Handy–Bessis bounds for the potential −0.5/r + 0.25r⁶ (two dimensions, ℓ = 2)

A particle in two dimensions has H = p² + V(r), with V = −0.5/r + 0.25r⁶ and ħ = 2m = 1. Its angular momentum is ℓ = 2. Bound the lowest level of this sector, E₀.

Bounds, including derived ones, are rounded outwards (lower ones down, upper ones up). Widths and widening factors come from the printed numbers.

The reduced radial function u obeys −u″ + Uu = Eu, with U = 3.75r⁻² − 0.5r⁻¹ + 0.25r⁶, and vanishes at the origin like r^(5/2). The lowest state has no node, so μₜ = ∫rᵗ Gu dr, with G = r^(5/2), are the moments of a positive measure. For a test function Gh, (H − E)Gh = GR with
  R = −h″ − 5r⁻¹h′ + (0.25r⁶ − 0.5r⁻¹ − E)h.
At E = E₀, ∫GRu dr = 0. Taking h = rᵗ gives
  0.25μₜ₊₆ − Eμₜ − 0.5μₜ₋₁ − t(t + 4)μₜ₋₂ = 0
With μ₀ = 1, in terms of E, μ₁, μ₋₁, μ₂ and μ₃,
  μ₆ = 4E + 2μ₋₁
  μ₇ = 2 + 4Eμ₁ + 20μ₋₁
  μ₈ = 48 + 2μ₁ + 4Eμ₂
  μ₉ = 84μ₁ + 2μ₂ + 4Eμ₃

Their Hankel matrix must be positive, also when weighted by r⁻¹. For instance,
  μ₄μ₆ − μ₅² = 4Eμ₄ + 2μ₄μ₋₁ − μ₅² ≥ 0
  μ₅μ₇ − μ₆² = −16E² + 2μ₅ − 16Eμ₋₁ + 4Eμ₁μ₅ + 20μ₅μ₋₁ − 4μ₋₁² ≥ 0
Where that fails, some h has R > 0, which the integral above forbids at E₀. At E = 5.7,
  h = r² − 4.4r + 5
  h′ = 2r − 4.4
  h″ = 2
  R = 0.25r⁸ − 1.1r⁷ + 1.25r⁶ − 5.7r² + 24.58r − 38.3 + 19.5r⁻¹
R is positive for r > 0, with minimum 0.10 at r ≈ 1.19. As h > 0 too, the local energy E + R/h exceeds E, and E₀ > 5.7 (Barta).
At E = 7.8,
  h = r⁴ − 6.2r³ + 12r² − 5r − 4.41
  h′ = 4r³ − 18.6r² + 24r − 5
  h″ = 12r² − 37.2r + 24
  R = 0.25r¹⁰ − 1.55r⁹ + 3r⁸ − 1.25r⁷ − 1.1025r⁶ − 7.8r⁴ + 47.86r³ − 122.5r² + 163.2r − 107.102 + 27.205r⁻¹
R is positive for r > 0, with minimum 0.049 at r ≈ 1.49. Here h changes sign at r ≈ 2.02. Kept only where h < 0, so that hR < 0, the test function is a trial state of energy below E, so E₀ < 7.8.
The table has the best bounds found as more moments are used, each with an exactly checked h. Diagonalization guides the search for E. The interval's width is relative to the first excitation energy in this sector, E₁ − E₀ ≈ 9.71.

moments up to | matrix size | E₀ | width | seconds
r⁶ | 4 | none | — | 0.02
r⁸ | 5 | ≥ 6.1 | — | 0.03
r¹⁰ | 6 | [6.1, 7.61] | 0.16 | 0.04
r¹² | 7 | [7.15, 7.52] | 0.038 | 0.05
r¹⁴ | 8 | [7.15, 7.224] | 0.0076 | 0.05
r¹⁶ | 9 | [7.2051, 7.222] | 0.0017 | 0.06
r²⁰ | 11 | [7.20861, 7.20935] | 7.6×10⁻⁵ | 0.1
r²⁴ | 13 | [7.208880, 7.208918] | 3.9×10⁻⁶ | 0.2
r²⁸ | 15 | [7.2089002, 7.20890199] | 1.8×10⁻⁷ | 0.2

With moments up to r¹²: leaving out the matrix weighted by r⁻¹ widens the interval to [5.0, 9.8], by a factor of 13. Any positive factor may multiply both the measure and the test function, which changes the recursion. With moments up to r¹², and factors scaled to the diagonalized state's size:

factor | E₀ | width
exp(−r) | [6.98, 7.38] | 0.041
exp(−3r) | [7.07, 7.71] | 0.066
exp(−6r) | [6.5, 7.9] | 0.14
exp(−0.4r²) | [7.08, 7.244] | 0.017
exp(−r²) | [7.186, 7.31] | 0.013
exp(−2r²) | [7.168, 7.66] | 0.051

With the factor exp(−r²),
  R = −h″ + (4r − 5r⁻¹)h′ + (0.25r⁶ − 4r² + 12 − 0.5r⁻¹ − E)h
  0.25μₜ₊₆ − 4μₜ₊₂ + [4(t + 3) − E]μₜ − 0.5μₜ₋₁ − t(t + 4)μₜ₋₂ = 0
At E = 7.18,
  h = r⁶ − 6.6r⁵ + 16.4r⁴ − 21.4r³ + 17.17r² − 6.5r + 5.21
  h′ = 6r⁵ − 33r⁴ + 65.6r³ − 64.2r² + 34.34r − 6.5
  h″ = 30r⁴ − 132r³ + 196.8r² − 128.4r + 34.34
  R = 0.25r¹² − 1.65r¹¹ + 4.1r¹⁰ − 5.35r⁹ + 0.2925r⁸ + 24.775r⁷ − 35.4775r⁶ − 78.712r⁵ + 216.068r⁴ − 45.148r³ − 314.8206r² + 383.485r − 177.6778 + 29.895r⁻¹
R is positive for r > 0, with minimum 0.023 at r ≈ 1.57. Also h > 0, so E₀ > 7.18.
At E = 7.37,
  h = r⁴ − 2.5r³ + 1.5r² − r − 2.7
  h′ = 4r³ − 7.5r² + 3r − 1
  h″ = 12r² − 15r + 3
  R = 0.25r¹⁰ − 0.625r⁹ + 0.375r⁸ − 0.25r⁷ − 4.675r⁶ + 10r⁵ + 14.63r⁴ − 38.075r³ − 1.005r² + 43.12r − 30.001 + 6.35r⁻¹
R is positive for r > 0, with minimum 0.044 at r ≈ 1.10. Here h changes sign at r ≈ 2.27, so E₀ < 7.37.

moments up to | E₀ with this factor | width | seconds
r⁶ | none | — | 0.02
r⁸ | [6.3, 8.8] | 0.26 | 0.03
r¹⁰ | [6.81, 7.32] | 0.053 | 0.04
r¹² | [7.186, 7.31] | 0.013 | 0.05
r¹⁴ | [7.196, 7.220] | 0.0025 | 0.06
r¹⁶ | [7.2055, 7.2104] | 5.0×10⁻⁴ | 0.07
r²⁰ | [7.20876, 7.208944] | 1.9×10⁻⁵ | 0.1
r²⁴ | [7.2088996, 7.2089064] | 7.0×10⁻⁷ | 0.2
r²⁸ | [7.20890147, 7.20890172] | 2.6×10⁻⁸ | 0.3

E₀ is concave in the coefficient of r⁶ in V, with slope ⟨r⁶⟩. The same method gives E₀ ≥ 7.0556147 at 0.23 and E₀ ≥ 7.3532916 at 0.27. The chords to E₀ ≤ 7.20890172 at 0.25 put ⟨r⁶⟩ in [7.21, 7.67], and diagonalization gives 7.43.

Let E* be the lowest level for ℓ = 3. With test functions r^(7/2) exp(−r²) h,
  R = −h″ + (4r − 7r⁻¹)h′ + (0.25r⁶ − 4r² + 16 − 0.5r⁻¹ − E)h
  0.25μₜ₊₆ − 4μₜ₊₂ + [4(t + 4) − E]μₜ − 0.5μₜ₋₁ − t(t + 6)μₜ₋₂ = 0
  μ₆ = −64 + 4E + 2μ₋₁ + 16μ₂
  μ₇ = 2 − 80μ₁ + 4Eμ₁ + 28μ₋₁ + 16μ₃
  μ₈ = 64 + 2μ₁ − 96μ₂ + 4Eμ₂ + 16μ₄
At E = 10.5,
  h = r⁴ − 7r³ + 16r² − 14.3r + 7.8
  h′ = 4r³ − 21r² + 32r − 14.3
  h″ = 12r² − 42r + 32
  R = 0.25r¹⁰ − 1.75r⁹ + 4r⁸ − 3.575r⁷ − 2.05r⁶ + 28r⁵ − 42.5r⁴ − 65.8r³ + 148.3r² + 45.15r − 205.95 + 96.2r⁻¹
R is positive for r > 0, with minimum 0.18 at r ≈ 1.53. Also h > 0, so E* > 10.5.
At E = 11.3,
  h = r⁴ − 3r² − 2.3r − 7
  h′ = 4r³ − 6r − 2.3
  h″ = 12r² − 6
  R = 0.25r¹⁰ − 0.75r⁸ − 0.575r⁷ − 5.75r⁶ + 32.7r⁴ + 8.7r³ − 50.1r² − 18.51r + 16.25 + 19.6r⁻¹
R is positive for r > 0, with minimum 0.058 at r ≈ 1.16. Here h changes sign at r ≈ 2.31, so E* < 11.3.
Moments up to r²⁸ put E* in [10.95771624, 10.95771648], and E* − E₀ in [3.74881452, 3.74881501].